Bounds on ground-state correlations in the pair-hopping model on the square lattice at n = 1

Spin-½ electrons move on an infinite two-dimensional lattice. The bond vectors, in the lattice basis, are (1,0), (0,1). Each site has four bonds.

  H = Σ_bonds [−t T_ij − W P_ij] + Σ_sites (U/2) q_i²,

with T_ij = Σ_σ (c†_iσ c_jσ + h.c.), q_i = n_i − 1 and P_ij = c†_i↑ c†_i↓ c_j↓ c_j↑ + h.c. Here t = 1, W = −1 and U = 2. There is n = 1 electron per site, and e is the ground-state energy per site. What can be proved about ⟨q(00)²⟩ and ⟨S(00)·S(01)⟩, with S_i the spin at i, and about other local means, in any ground state averaged over the translations and point symmetries of H? Sites are named by position, so 10 is the site at (1,0).

Bounds and proved ranges are rounded outwards (lower ends down, upper ends up). Percentages and ratios come from the printed numbers.

Averaging also over spin rotations and the particle–hole symmetry changes none of the means bounded here. The state's expectation values (moments) have the given density, and obey four more kinds of constraint. Minimizing and maximizing a mean over all symmetric moments that do so is a semidefinite program, whose dual certifies the range.

Positivity: ⟨O†O⟩ ≥ 0 for every O on one bond, and for all linear combinations of the following. Operators are taken from windows: those of radius 0 to 3, counted in bonds, around the site 00 hold 1, 5, 13 and 25 sites. The largest supplies c_i; b_i. That of radius 2 supplies S_i; {n_i, n_i²}; c_i c_i; c†_i c_j; c_i c_j; q_i c_j; S_i c_j; c†_i c_j c_j; S_i S_j; S_i b_j. Here a pair i, j is a bond; b_iσ = (2n_i,−σ − 1)c_iσ. Adjoints and all spin components are included. Positivity is also imposed for all O on the sites 00 01 10 11. These involve 598 moments and give e ≥ −1.236.

Energy: a ground state lies below every trial state. Uncorrelated sites, filled at random so as to minimize just the on-site terms, have energy 0. A Hartree–Fock state in a doubled cell (local spins up to 0.24, hardly any net spin) gives e ≤ −0.989. Separate strips holding 7/8 of the bonds, in matrix-product states of bond dimension 50, give e ≤ −0.899. So the moments' energy is held below −0.989.

Stationarity: ⟨[H, O]⟩ = 0 for every number-conserving O. A search among O of low degree gave one independent equation with no new moments.

Stability: the state is a ground state of H − μN for some chemical potential μ, so ⟨O†[H − μN, O]⟩ ≥ 0. This is imposed for linear combinations of one-site operators from the window of radius 2. Particle–hole symmetry allows μ = 0, so they may add or remove particles. For Hermitian O it is the sum rule ⟨[O, [H, O]]⟩ ≥ 0:
  O = q(00) gives 4⟨T(00,01)⟩ − 16⟨P(00,01)⟩ ≥ 0;
  O = q(00)² gives 4⟨T(00,01)⟩ ≥ 0.

The table has the proved ranges as constraints are added, and then as some are weakened again.
constraints | ⟨q(00)²⟩ | ⟨S(00)·S(01)⟩ | seconds
single bonds and energy | 0.017 to 1.000 | −0.738 to 0.086 | <0.1
positivity and energy | 0.150 to 0.726 | −0.279 to 0.044 | 7
+ stationarity | 0.215 to 0.704 | −0.257 to 0.043 | 7
+ stability | 0.215 to 0.704 | −0.257 to 0.043 | 7
no energy ceiling | 0.135 to 0.854 | −0.291 to 0.135 | 7
no energy ceiling and no stability | 0.000 to 1.000 | −0.303 to 0.250 | 6
For ⟨q(00)²⟩, stationarity narrows the range by 15%. With no ceiling it is 1.5 times as wide, and there stability cuts 28% of the range. For ⟨S(00)·S(01)⟩, stationarity narrows the range by 7.1%. With no ceiling it is 1.4 times as wide, and there stability cuts 23% of the range.

With all constraints, the proved ranges are these, beside uncertified values.
mean | bonds apart | proved range | best trial state
⟨q(00)²⟩ | 0 | 0.215 to 0.704 | 0.387
⟨T(00,01)⟩ | 1 | 0.539 to 0.838 | 0.760
⟨S(00)·S(01)⟩ | 1 | −0.257 to 0.043 | −0.111
⟨S(00)·S(20)⟩ | 2 | −0.392 to 0.250 | 0.056
⟨S(00)·S(11)⟩ | 2 | −0.329 to 0.170 | 0.058
⟨q(00) q(01)⟩ | 1 | −0.360 to 0.114 | −0.072
⟨q(00) q(20)⟩ | 2 | −0.457 to 0.472 | −0.00005
⟨q(00) q(11)⟩ | 2 | −0.341 to 0.365 | −0.007
⟨P(00,01)⟩ | 1 | −0.297 to 0.104 | 0.072

The sign of the spin correlation is left open for ⟨S(00)·S(01)⟩, ⟨S(00)·S(20)⟩ and ⟨S(00)·S(11)⟩. The energy itself is known to 25% of the 0.989 gained over the uncorrelated sites: −1.236 ≤ e ≤ −0.989.